A ring of 24 squares around 1/4 of a flux quantum

A B · · · ·
C D E F · ·
G H ○ I J ·
K L ○ M N ·
O P ○ Q R ·
S T U V W X

A flux f = 1/4 threads the hole ○, and the lettered unit squares are field-free, with Neumann walls. Bound the lowest eigenvalue λ₁ of the continuum magnetic Laplacian.

Bounds, including those on the difference between two levels, are rounded outwards (lower ones down, upper ones up). Gaps and that difference come from the printed bounds.

For an upper bound, let ψ have constant modulus, and let its phase change only across the strips from the hole to the outside: E and U of length 1; GH, IJ, KL, MN, OP and QR of length 2. They add like resistors, to Σ1/length = 5, so λ₁ ≤ (π/2)²/(24×5) ≤ 0.0206.

From below, split ψ into its means on the squares and a remainder, which costs at least π². That gives 1/λ₁ ≤ 1/a + 1/π², where a is the lowest level of the squares' graph Laplacian, with the phase π/2 on TU. Less 0.011, that matrix has these Gaussian pivots:

square | neighbours | diagonal | pivot
A | B C | 1.989 | 1.989
B | A D | 1.989 | 1.486
C | A D G | 2.989 | 2.316
D | B C E H | 3.989 | 2.543
E | D F | 1.989 | 1.596
F | E I | 1.989 | 1.362
G | C H K | 2.989 | 2.379
H | D G L | 2.989 | 1.734
I | F J M | 2.989 | 2.218
J | I N | 1.989 | 1.538
K | G L O | 2.989 | 2.386
L | H K P | 2.989 | 1.663
M | I N Q | 2.989 | 2.395
N | J M R | 2.989 | 1.632
O | K P S | 2.989 | 2.379
P | L O T | 2.989 | 1.628
Q | M R V | 2.989 | 2.386
R | N Q W | 2.989 | 1.624
S | O T | 1.989 | 1.369
T | P S U | 2.989 | 1.038
U | T V | 1.989 | 1.026
V | Q U W | 2.989 | 1.384
W | R V X | 2.989 | 1.012
X | W | 0.989 | 0.0013

All 24 are positive, so a > 0.011 and λ₁ ≥ 0.0109. On Crouzeix–Raviart triangles of diameter h:

h | edges | Liu's bound | linear Ritz | gap/Ritz | time
1 | 160 | 0.0120 | 0.0148 | 19% | 20 ms
1/2 | 608 | 0.0127 | 0.0139 | 8.6% | 40 ms
1/4 | 2368 | 0.01304 | 0.01347 | 3.2% | 70 ms
1/8 | 9344 | 0.01316 | 0.01334 | 1.3% | 0.6 s

Given Liu's bound on a higher level, Lehmann–Goerisch with quartic elements encloses two.

f | graph bound | given | λ₁ | λ₂ | strips' bound
1/16 | 0.000698 | λ₃ ≥ 0.29 | 0.0008358 to 0.0008360 | 0.1418 to 0.1420 | π²/7680 ≤ 0.00129
1/8 | 0.00278 | λ₃ ≥ 0.299 | 0.003337 to 0.003338 | 0.1332 to 0.1333 | π²/1920 ≤ 0.00515
1/4 | 0.0109 | λ₃ ≥ 0.328 | 0.01324 to 0.01325 | 0.1071 to 0.1072 | π²/480 ≤ 0.0206
3/8 | 0.0243 | λ₃ ≥ 0.356 | 0.02936 to 0.02937 | 0.07839 to 0.07840 | 3π²/640 ≤ 0.0463
7/16 | 0.0323 | λ₃ ≥ 0.366 | 0.03942 to 0.03943 | 0.06489 to 0.06491 | 49π²/7680 ≤ 0.0630
1/2 | 0.0387 | λ₃ ≥ 0.369 | 0.04798 to 0.04799 | 0.05517 to 0.05518 | π²/120 ≤ 0.0823

At f = 1/2 they avoid crossing by 0.00718 to 0.00720, and the lower quartic state has these probabilities, in percent and uncertified:

 8.0  7.5    ·    ·    ·    ·
 8.0  6.9  3.9  1.6    ·    ·
 8.0  7.5    ○  0.4  0.1    ·
 7.9  7.7    ○ <0.1 <0.1    ·
 7.4  6.8    ○  0.4  0.2    ·
 6.8  5.6  3.0  1.1  0.6  0.6